Zero-point energy of singlet HSiI with the exact kinetic energy

In singlet HSiI, let ρ₁ and ρ₂ be the vectors from the central Si to H and I, in units of 1.522 and 2.491 Å, and θ the angle between them. Put uᵢ = 1/|ρᵢ|, zᵢ = 1 − uᵢ and d = cos θ + 0.06. With the commonest isotopes and the centre of mass removed, in cm⁻¹,

H = −7.221∇₁² − 0.02141∇₂² − (0.51∇₁ + 0.3116∇₂)² + V₁ + V₂ + (7.221u₁² + 0.02141u₂²)(2470d² + 30d³) + W,
V₁ = 137000z₁² − 23000z₁³ + 10000z₁⁶,
V₂ = 243000z₂² − 428000z₂³ + 40000000z₂⁶,
W = 1200z₁z₂ + 6400z₁u₁d − 15000z₂u₁d.

The potential was fitted to B3LYP/def2-TZVPP gradients near equilibrium, except for the sixth powers, which were added to keep each Vᵢ above most of its quadratic term. The rounded numbers define H. Bound the lowest of its levels E₀ ≤ E₁ ≤ … with zero angular momentum. All claims are about this model, not about experiment.

Bounds, including any figure marked "at least", are rounded outwards (lower ones down, upper ones up), and the coefficients of inequalities in the safe direction. Gaps and percentages come from the printed bounds.

Three steps lead to a solvable operator below H. The term with the sum of gradients is the central Si atom's kinetic energy, which is nonnegative and is dropped. By Sturm's theorem V₁ ≥ 122000z₁² and V₂ ≥ 198000z₂². And completing squares, 1200z₁z₂ ≥ −124z₁² − 2910z₂², 6400z₁u₁d ≥ −6600z₁² − 215·7.221u₁²d² and −15000z₂u₁d ≥ −36300z₂² − 215·7.221u₁²d²; the bend on the other bond is lowered by the same 430d², to match.

At zero angular momentum ψ depends only on the lengths ρᵢ and on c = cos θ, and on ρ₁ρ₂ψ each −∇ᵢ² acts as −∂²/∂ρᵢ² + uᵢ²L², with L² = −∂_c(1 − c²)∂_c. What is left therefore separates, since both bonds see the same angular operator L² + 2040d² + 30d³. Its lowest levels λ are at least 44.32 and 133.46, as found in Legendre polynomials with the potential among high degrees replaced by its minimum.

Each bond is then a Kratzer problem k(−∂²/∂ρ² + λu²) + Dz², with levels D(1 − g/n²) for g = D/k and n = v + ½ + √(g + λ + ¼), v = 0, 1, …. For Si–H, k = 7.221 and D = 122000 − 124 − 6600 = 115276, so g ≈ 15964.0 and the lowest has n − √g ≈ 0.676254 and an energy of at least 1224.14. For Si–I, k = 0.02141 and D = 198000 − 2910 − 36300 = 158790, so g ≈ 7416630 and the lowest has n − √g ≈ 0.508183 and an energy of at least 59.24. Adding the two bonds' energies at the same λ, for quanta (v₁, v₂, angular), gives E₀ ≥ 1283.38 from (0, 0, 0), E₁ ≥ 1399.86 from (0, 1, 0), E₂ ≥ 1516.22 from (0, 2, 0) and E₃ ≥ 1632.45 from (0, 3, 0) (100 ms).

That bound on E₀ is 246 under the best upper bound below, or 16% of E₀. In the best trial state below (uncertified), the central atom's kinetic energy accounts for 91 of it, the lowered stretching curves for 70 and the cross terms for 66; the other 19 is gained by relaxing the state.

Temple's inequality needs a bound on E₁ above E₀ ≈ 1529.5, and 1399.86 is below it. Call the separable operator H₀. The levels of H₀ + t(H − H₀) rise with t, so a lower bound at one t holds at all larger t, and for H. If at some t a level's Ritz value is under the known bound on the next, Lehmann's method bounds that level and all lower ones from below. Starting from the separable state (0, 4, 0), with 520 functions (28 s):

t | known | Ritz value of the level beneath, at this t | new bounds
0.08 | E₄ ≥ 1748.55 | 1721.5 | E₃ ≥ 1721.5
0.24 | E₃ ≥ 1721.5 | 1704.0 | E₂ ≥ 1703.9
0.6 | E₂ ≥ 1703.9 | 1691.6 | E₁ ≥ 1691.5

Now take ρ₁^135.5 exp(−135ρ₁) ρ₂^1433.3 exp(−1432ρ₂) (1 − cos θ)^25(1 + cos θ)^23 times a polynomial in ρ₁, ρ₂ and cos θ. All integrals are rational multiples of its norm (3.8 s). The Ritz energy ε is an upper bound, and with E₁ ≥ 1691.5 and the variance σ², Temple's lower bound is ε − σ²/(1691.5 − ε), provided that the denominator is positive.

degree | functions | ε | σ² | Temple's bound | gap/E₀
0 | 1 | 1542 | 10750 | 1470 | 4.7%
2 | 10 | 1530.0 | 910.7 | 1524.3 | 0.37%
4 | 35 | 1529.56 | 48.67 | 1529.25 | 0.020%
6 | 84 | 1529.543 | 3.438 | 1529.521 | 0.0014%
8 | 165 | 1529.5416 | 0.3209 | 1529.5395 | 0.00014%
10 | 286 | 1529.54151 | 0.03632 | 1529.54128 | 1.5×10⁻⁵%

So 1529.54128 ≤ E₀ ≤ 1529.54151 for singlet HSiI. The harmonic frequencies of this H are 2026.6, 730.5 and 334.3, and half their sum, 1545.7, is too high by at least 16. The best state has ⟨z₁⟩ = 0.0109, ⟨z₂⟩ = 0.00156 and ⟨d⟩ = −0.0015, uncertified.

Gaps and ratios use the printed bounds unless stated. Intermediate decimals and uncertified values are each rounded from full precision. The final lower bound is the row of degree 10.